Seven quantum particles joined as a network of 13 bonds: bounds from springs

Seven distinguishable particles of mass 1 move in the two-dimensional continuum at zero total momentum. They are bonded along 12, 16, 17, 24, 25, 34, 35, 36, 37, 46, 47, 56, 57, and H = Σpᵢ²/2mᵢ + Σ_bonds v(r), with ħ = 1. Bound the ground-state energy E for v = −1/√r and v = r.

Bounds are rounded outwards (lower ones down, upper ones up), and the constants in their formulas in the safe direction. Percentages come from the printed numbers.

If the kinetic energy is at least Σap², with each p conjugate to its bond, then E is at least the sum of the lowest levels e(a) of ap² + v. The naive split divides each particle's 1/2m equally among its bonds. Any springs kr²/2 on the bonds give a split that wastes nothing: if their ground state has ⟨r²⟩ = D on a bond, then a = kD²/2 and p = Σₗ⟨rₗ·r⟩pₗ/⟨r²⟩ (optimized Hall–Post). In the tables D, a and e are rounded down in turn, and sums count each bond of a row. For k = 1 the normal modes' z = ω² solve (z − 4)²(z² − 8z + 14)(z² − 10z + 22) = 0, and are 2.59, 3.27, 4, 4, 5.41, 6.73, so Σω = ΣD ≈ 12.34.
bonds | naive a | D | a
12 | 1/6 + 1/6 = 1/3 | 1.035445 | 0.536073
16, 17, 24, 25 | 1/6 + 1/8 = 7/24 | 0.993975 | 0.493993
34, 35, 36, 37 | 1/8 + 1/8 = 1/4 | 0.910611 | 0.414606
46, 47, 56, 57 | 1/8 + 1/8 = 1/4 | 0.920865 | 0.423996

For v = −1/√r, scaling gives e(a) ≥ −0.645655/a^(1/3). The best springs obey k ∝ 1/D^(5/4), solved by iteration (0.05 s) and rounded.
bond | naive e | e at k = 1 | tuned k | D | a | e
12 | −0.932 | −0.7949 | 0.74 | 1.16944 | 0.50600 | −0.8103
16 (×4) | −0.974 | −0.8168 | 0.82 | 1.08113 | 0.47922 | −0.8251
34 (×4) | −1.025 | −0.8659 | 1 | 0.92115 | 0.42425 | −0.8593
46 (×4) | −1.025 | −0.8595 | 0.97 | 0.94577 | 0.43382 | −0.8529
Summing over bonds gives E ≥ −13.028 (naive), −10.9637 (k = 1) and −10.9595 (tuned k). Parabolas α + 0.206 kr²/2 that touch v lie above it, so envelope theory gives Σα + Σω ≤ −13.359 + 11.766 × √0.206, and E ≤ −8.018. A Gaussian with variances sD has ⟨H⟩ ≤ 2.9415/s − 13.420/s^(1/4), so E ≤ −10.516 at s = 0.839. Write it as exp(−ρ²/4s). Any function of this hyperradius ρ sees at most −0.98050∇² − 24.308/√ρ in 12 dimensions, the operator that reproduces those terms, so E ≤ −10.601.
Thus −10.9595 ≤ E ≤ −10.601. Relative to the best upper bound, the three splits fall short by 23%, 3.4% and 3.4%, and the envelope misses by 24%. Tuning the springs closes 1% of the gap left at k = 1.

For v = r, scaling gives e(a) ≥ 1.73721 a^(1/3). The best springs obey k ∝ 1/√D, solved by iteration (0.05 s) and rounded.
bond | naive e | e at k = 1 | tuned k | D | a | e
12 | 1.204 | 1.41121 | 0.92 | 1.070309 | 0.526958 | 1.40317
16 (×4) | 1.152 | 1.37328 | 0.95 | 1.016241 | 0.490554 | 1.37008
34 (×4) | 1.094 | 1.29538 | 1 | 0.913630 | 0.417359 | 1.29824
46 (×4) | 1.094 | 1.30508 | 0.99 | 0.928090 | 0.426368 | 1.30751
Summing over bonds gives E ≥ 14.564 (naive), 17.30617 (k = 1) and 17.30649 (tuned k). Parabolas α + 1.06 kr²/2 that touch v lie above it, so envelope theory gives Σα + Σω ≤ 6.292 + 12.177 × √1.06, and E ≤ 18.829. A Gaussian with variances sD has ⟨H⟩ ≤ 3.0441/s + 15.972 √s, so E ≤ 17.372 at s = 0.526. Functions of its hyperradius see at most −1.0147∇² + 4.7077 ρ in 12 dimensions, so E ≤ 17.356.
Thus 17.30649 ≤ E ≤ 17.356. Relative to the best upper bound, the three splits fall short by 16%, 0.29% and 0.29%, and the envelope misses by 8.5%. Tuning the springs closes under 1% of the gap left at k = 1.